Partition function of an Ising spin glass on a sawtooth ring of 4 triangles

Spins σ = ±1 on sites a to h have H = −ΣJσσ′ over 12 bonds.
J = 1: ab, ag, ah
J = −1: ce, de, fg, gh
J = 2: ac, ef
J = −2: bc, cd, eg
Bound ln Z at kT = 3.

Bounds are rounded outwards (lower ones down, upper ones up), and the gaps between them come from the printed numbers.

As a trial state, keep only the tree ac, ag, bc, cd, ef, eg, gh. Correlations multiply along it, with t₁ = tanh(1/3) = 0.3215 and t₂ = tanh(2/3) = 0.5828, so the other bonds' J⟨σσ⟩ are: ab via c, −t₂²; ah via g, −t₁²; ce via ag, t₁t₂²; de via cag, −t₁t₂³; fg via e, t₂². Gibbs–Bogoliubov adds (−t₁² + t₁t₂² − t₁t₂³)/T to 8 ln 2 + 5 ln cosh(2/3) + 2 ln cosh(1/3), so ln Z ≥ 6.672. Retuning the tree's correlations gives 6.728, with eg moving most, to −0.73.

If a random tree contains each bond with probability ρ, then H is the mean of tree models with couplings J/ρ, and convexity bounds ln Z from above. With the two trees
ac, ag, bc, cd, ce, ef, gh
ab, ah, bc, cd, de, eg, fg
equally likely, ln Z ≤ 8 ln 2 + (11/2) ln cosh(2/3) + (3/2) ln cosh(4/3) ≤ 7.748. Weighting all spanning trees by Π|J| makes ρ = |J| times the effective resistance: it runs from 51/121 on ce to 92/121 on cd. That gives 7.688.

Any n sites can hold Σρ ≤ n − 1, and within that limit the best ρ evens out |J|/ρ. Taking the densest part each time, and then contracting it, gives the bonds among a, b, c, d, e, f, g, with Σ|J| = 15 for six tree bonds; then ah, gh, with Σ|J| = 2 for one tree bond. So ln Z ≤ 8 ln 2 + 6 ln cosh(5/6) + ln cosh(2/3) ≤ 7.632, whatever the signs.

Splitting Z by the relative signs of some spins merges them into one, which feels the sum of their fields. Each line bounds one branch's ln Z with its own best ρ, after any constant ΣJσσ′/T among the merged spins.
a = b: field g + h; 1/3 + 7 ln 2 + 2 ln cosh(5/6) + 2 ln cosh(2/3) + 2 ln cosh(1/2) ≤ 6.4670
a = −b: field 4c + g + h; −1/3 + 7 ln 2 + ln cosh(4/3) + 4 ln cosh(5/6) + ln cosh(2/3) ≤ 6.6864
a = b = h: field 0; 2/3 + 6 ln 2 + 2 ln cosh(5/6) + 2 ln cosh(2/3) ≤ 5.867
a = b = −h: field 2g; 6 ln 2 + 2 ln cosh(5/6) + 3 ln cosh(2/3) ≤ 5.408
a = −b = h: field 4c; 6 ln 2 + ln cosh(4/3) + 2 ln cosh(5/6) + 2 ln cosh(2/3) ≤ 5.908
a = −b = −h: field 4c + 2g; −2/3 + 6 ln 2 + ln cosh(4/3) + 4 ln cosh(11/12) ≤ 5.687
a = b = h = e: field −c − d + 2f − 2g; 2/3 + 5 ln 2 + 2 ln cosh(5/6) + 2 ln cosh(2/3) ≤ 5.174
a = b = h = −e: field c + d − 2f + 2g; 2/3 + 5 ln 2 + 2 ln cosh(5/6) + 2 ln cosh(2/3) ≤ 5.174
a = b = −h = e: field −c − d + 2f; 5 ln 2 + 3 ln cosh(2/3) + ln cosh(1/3) ≤ 4.143
a = b = −h = −e: field c + d − 2f + 4g; 5 ln 2 + ln cosh(4/3) + ln cosh(1) + 2 ln cosh(2/3) ≤ 5.022
a = −b = h = e: field 3c − d + 2f − 2g; 5 ln 2 + 2 ln cosh(1) + 2 ln cosh(5/6) ≤ 4.960
a = −b = h = −e: field 5c + d − 2f + 2g; 5 ln 2 + ln cosh(5/3) + ln cosh(1) + 2 ln cosh(5/6) ≤ 5.535
a = −b = −h = e: field 3c − d + 2f; −2/3 + 5 ln 2 + 2 ln cosh(1) + ln cosh(2/3) + ln cosh(1/3) ≤ 3.929
a = −b = −h = −e: field 5c + d − 2f + 4g; −2/3 + 5 ln 2 + ln cosh(5/3) + ln cosh(4/3) + 2 ln cosh(1) ≤ 5.383
The table sums Z over these branches and those of further splits, giving each its own retuned tree for the lower bound. The spins are picked greedily for the upper bound, in an untimed search. Gaps are relative to ln Z − 8 ln 2, which by enumeration is 1.321.
spins merged | ln Z ≥ | ln Z ≤ | gap | time
ab | 6.764 | 7.276 | 39% | 0.08 s
abh | 6.813 | 7.123 | 23% | 0.1 s
abhe | 6.832 | 7.117 | 22% | 0.2 s
abhec | 6.854 | 6.905 | 3.9% | 0.2 s

Of four rings of 3 bonds, abc, agh and cde are frustrated; of one ring of 4 bonds, none is frustrated. Enumeration gives the levels −11 (×6), −9 (×16), −7 (×8), −5 (×18), … and ln Z = 6.866. Bethe's choice ρ = 1 gives 6.964, which the bounds already show to be too high. At other temperatures, without branching, ln Z is bounded as follows.
T | tree ≥ | exact | reweighted ≤
12 | 5.62 | 5.64 | 5.69
6 | 5.84 | 5.90 | 6.11
3/2 | 9.53 | 9.77 | 12.31
3/4 | 16.29 | 16.63 | 23.38